An infinite buckled honeycomb sheet of GaBi, with a cell of 8.2 bohr and model ions

The sheet has two axes of 8.2 bohr at 120°, and each cell holds Ga at (1/3, 2/3, 0.75) and Bi at (2/3, 1/3, −0.75), given as two fractions of those axes and a height z in bohr. The atoms are clamped model ions, with Z = 3, r_c = 1 for Ga, and Z = 5, r_c = 1.1 for Bi. They repel as point charges, and attract an electron by −Z[erf(2r/r_c + 2) + erf(2r/r_c − 2)]/2r. Electrons, N = 8 per cell, move in all of three-dimensional space with kinetic energy p²/2 and repulsion 1/r (atomic units). Bound the ground-state energy per cell, e, in the limit of large periodic supercells. Then do the same for a second geometry (checkerboard sheet), with N = 8. That sheet has two perpendicular axes of 7.3 bohr, and each cell holds Ga at (0, 0, 0) and Bi at (1/2, 1/2, 0), given as two fractions of those axes and a height z in bohr.

Bounds are rounded outwards (lower ones down, upper ones up). Gaps, percentages and bounds on energy differences come from the printed numbers.

From below. Replace the repulsion by erf(r/s)/r with s = 2, which is smaller and has a positive Fourier transform. Its energy then lies above its tangent at any reference charge (Onsager). Neutralize each ion by Gaussian clouds ∝ exp(−r²/w²), with the charges Ga 3 (w = 2.2); Bi 5 (w = 2.1). The electrons become independent, and a cloud of charge q adds q erf(r/√(w² + s²))/r to its ion's potential, which makes it short-ranged:

r | 0.6 | 1 | 2 | 4 | 6
Ga | 0.48 | −0.40 | −0.51 | −0.043 | −0.0022
Bi | 1.1 | −0.12 | −0.80 | −0.064 | −0.0029

The constants per cell are −N/(s√π) = −2.257 for the electrons' self-energy, −5.312 for the clouds', and 0.504 from the leftover repulsions Σqq′ erfc(d/√(w² + w′² + s²))/d between sites at distance d. They come from these pairs, at unrounded d:

pair | d | number per cell | energy
Ga–Bi | 4.966 | 3 | 0.486
Ga–Ga | 8.200 | 3 | 0.006
Bi–Bi | 8.200 | 3 | 0.011
others | – | – | 0.0009

Neumann walls can only lower the levels, so cut space at a centred slab of thickness 13. Outside it the potential exceeds −0.0047, so nothing there lies below the Fermi level, −0.118. Each screened ion's potential is negative from the walls on, so adding its mirror images lowers the potential inside and makes it periodic. Those bands are certified with 1466 cosine and plane waves, where a Schur complement for the others costs 0.0014, and on 100 k-points, where concavity in k costs 0.010. With both allowances they sum to at least −2.100, and the occupied ones, with all but the farthest waves' part of that complement, are:

band | near k = 0 | sampled range | electrons | energy
1 | −0.466 | −0.466 to −0.408 | 2 | −0.864
2 | −0.195 | −0.331 to −0.195 | 2 | −0.579
3 | −0.142 | −0.220 to −0.142 | 2 | −0.367
4 | −0.142 | −0.157 to −0.118 | 2 | −0.278
The energies total −2.088. Concavity, the farthest waves and rounding take off another 0.012.

From above. Take Bloch orbitals that vanish on the walls (1357 waves, periodic parts frozen around each of 25 k-points). Confining the electric field to the slab can only raise its energy (Thomson), which bounds the electrostatics by an Ewald sum over mirror images, whose cores only repel. The freezing damps exchange at separation r by no more than a factor 1 − (r/19)², and what lies beyond is negative and dropped.

trial state | kinetic | ions and Hartree ≤ | exchange ≤ | e ≤ | time
unpolarized | 2.388 | −7.943 | −1.813 | −7.36 | 12 s

The lower bound depends on the clouds as follows, each with its own s. The sums list the three constants in the order above, and gaps are relative to the trial state's exchange energy.

clouds | s | constants + bands | e ≥ | gap to −7.36, over 1.813 | time
points (w = 0) | 2.8 | −1.612 − 6.851 + 0.110 − 1.682 | −10.04 | 148% | 10 s
Ga 3 (w = 2.2); Bi 5 (w = 2.1) | 2 | −2.257 − 5.312 + 0.504 − 2.100 | −9.17 | 100% | 10 s

At fixed clouds, s trades two losses, measured here in the best trial state: the dropped repulsion erfc(r/s)/r, mirror images included, and the energy of the density's fluctuations about its mean.

s | dropped repulsion | fluctuations | constants + bands | e ≥
0.9 | 0.159 | 3.34 | −5.015 − 6.113 + 0.246 − 0.415 | −11.30
1.4 | 0.391 | 1.70 | −3.224 − 5.784 + 0.332 − 0.885 | −9.57
2 | 0.807 | 0.917 | −2.257 − 5.312 + 0.504 − 2.100 | −9.17
2.5 | 1.26 | 0.606 | −1.805 − 4.906 + 0.715 − 3.364 | −9.36
3 | 1.78 | 0.427 | −1.505 − 4.516 + 0.994 − 4.763 | −9.79

The walls can also be moved in. The spreads are the electrons' uncertified rms z.

slab | potential outside ≥ | e ≥ (Neumann) | spread | e ≤ (Dirichlet) | spread
8 | −0.20 | −9.37 | some at the floor | −7.15 | 1.49
11 | −0.024 | −9.18 | 1.70 | −7.34 | 1.67
13 | −0.0047 | −9.17 | 1.68 | −7.36 | 1.72

So −9.17 ≤ e ≤ −7.36, a gap of 0.226 per electron. Per cell it is 100% of the trial exchange energy and 25% of the upper bound's size. Narrowing the slab to 8 costs 0.20 below and 0.21 above, and there the proved floor outside, which is not sharp, limits the Fermi level. At s = 2 the two losses make up 44.6% and 50.7% of the gap, and the band sum's allowances 0.6%, which leaves 4.1% for the rest.

The second sheet. With s = 1.9 and the clouds Ga 1.7 (w = 2.2) + 1.3 (w = 2.3); Bi 2.8 (w = 2.2) + 2.2 (w = 2.1), the pair terms include 0.527 from 4 Ga–Bi at 5.162, 0.013 from 2 Ga–Ga at 7.300 and 0.028 from 2 Bi–Bi at 7.300. In a slab of 12, the floor outside is −0.0047 and the bands fill to −0.105:

band | parity | near k = 0 | sampled range | electrons | energy
1 | even in z | −0.475 | −0.475 to −0.372 | 2 | −0.855
2 | even in z | −0.171 | −0.347 to −0.171 | 2 | −0.578
3 | even in z | −0.148 | −0.255 to −0.098 | 1.84 | −0.327
4 | even in z | −0.100 | −0.231 to −0.015 | 0.64 | −0.101
5 | odd in z | −0.164 | −0.164 to −0.076 | 1.52 | −0.200
The energies total −2.061. Concavity, the farthest waves and rounding take off another 0.015.

trial state | kinetic | ions and Hartree ≤ | exchange ≤ | e ≤ | time
unpolarized | 2.389 | −7.924 | −1.791 | −7.32 | 6 s

clouds | s | constants + bands | e ≥ | gap to −7.32, over 1.791 | time
points (w = 0) | 2.7 | −1.672 − 7.105 + 0.081 − 1.391 | −10.09 | 155% | 1 s
Ga 3 (w = 2.2); Bi 5 (w = 2.2) | 1.9 | −2.376 − 5.262 + 0.569 − 2.116 | −9.19 | 104% | 1 s
Ga 1.7 (w = 2.2) + 1.3 (w = 2.3); Bi 2.8 (w = 2.2) + 2.2 (w = 2.1) | 1.9 | −2.376 − 5.299 + 0.569 − 2.076 | −9.19 | 104% | 1 s

s | dropped repulsion | fluctuations | constants + bands | e ≥
0.85 | 0.142 | 3.64 | −5.310 − 6.003 + 0.287 − 0.476 | −11.51
1.3 | 0.341 | 1.93 | −3.472 − 5.737 + 0.373 − 0.899 | −9.74
1.9 | 0.753 | 1.02 | −2.376 − 5.299 + 0.569 − 2.076 | −9.19
2.4 | 1.22 | 0.672 | −1.881 − 4.911 + 0.814 − 3.375 | −9.36
2.8 | 1.66 | 0.504 | −1.612 − 4.607 + 1.071 − 4.550 | −9.70

slab | potential outside ≥ | e ≥ (Neumann) | spread | e ≤ (Dirichlet) | spread
7 | −0.21 | −9.48 | some at the floor | −7.02 | 1.28
10 | −0.024 | −9.20 | 1.55 | −7.28 | 1.50
12 | −0.0047 | −9.19 | 1.53 | −7.32 | 1.60

So −9.19 ≤ e ≤ −7.32, a gap of 0.234 per electron. Per formula unit, the second energy minus the first lies between −1.83 and 1.85, though the upper bounds alone differ by 0.04.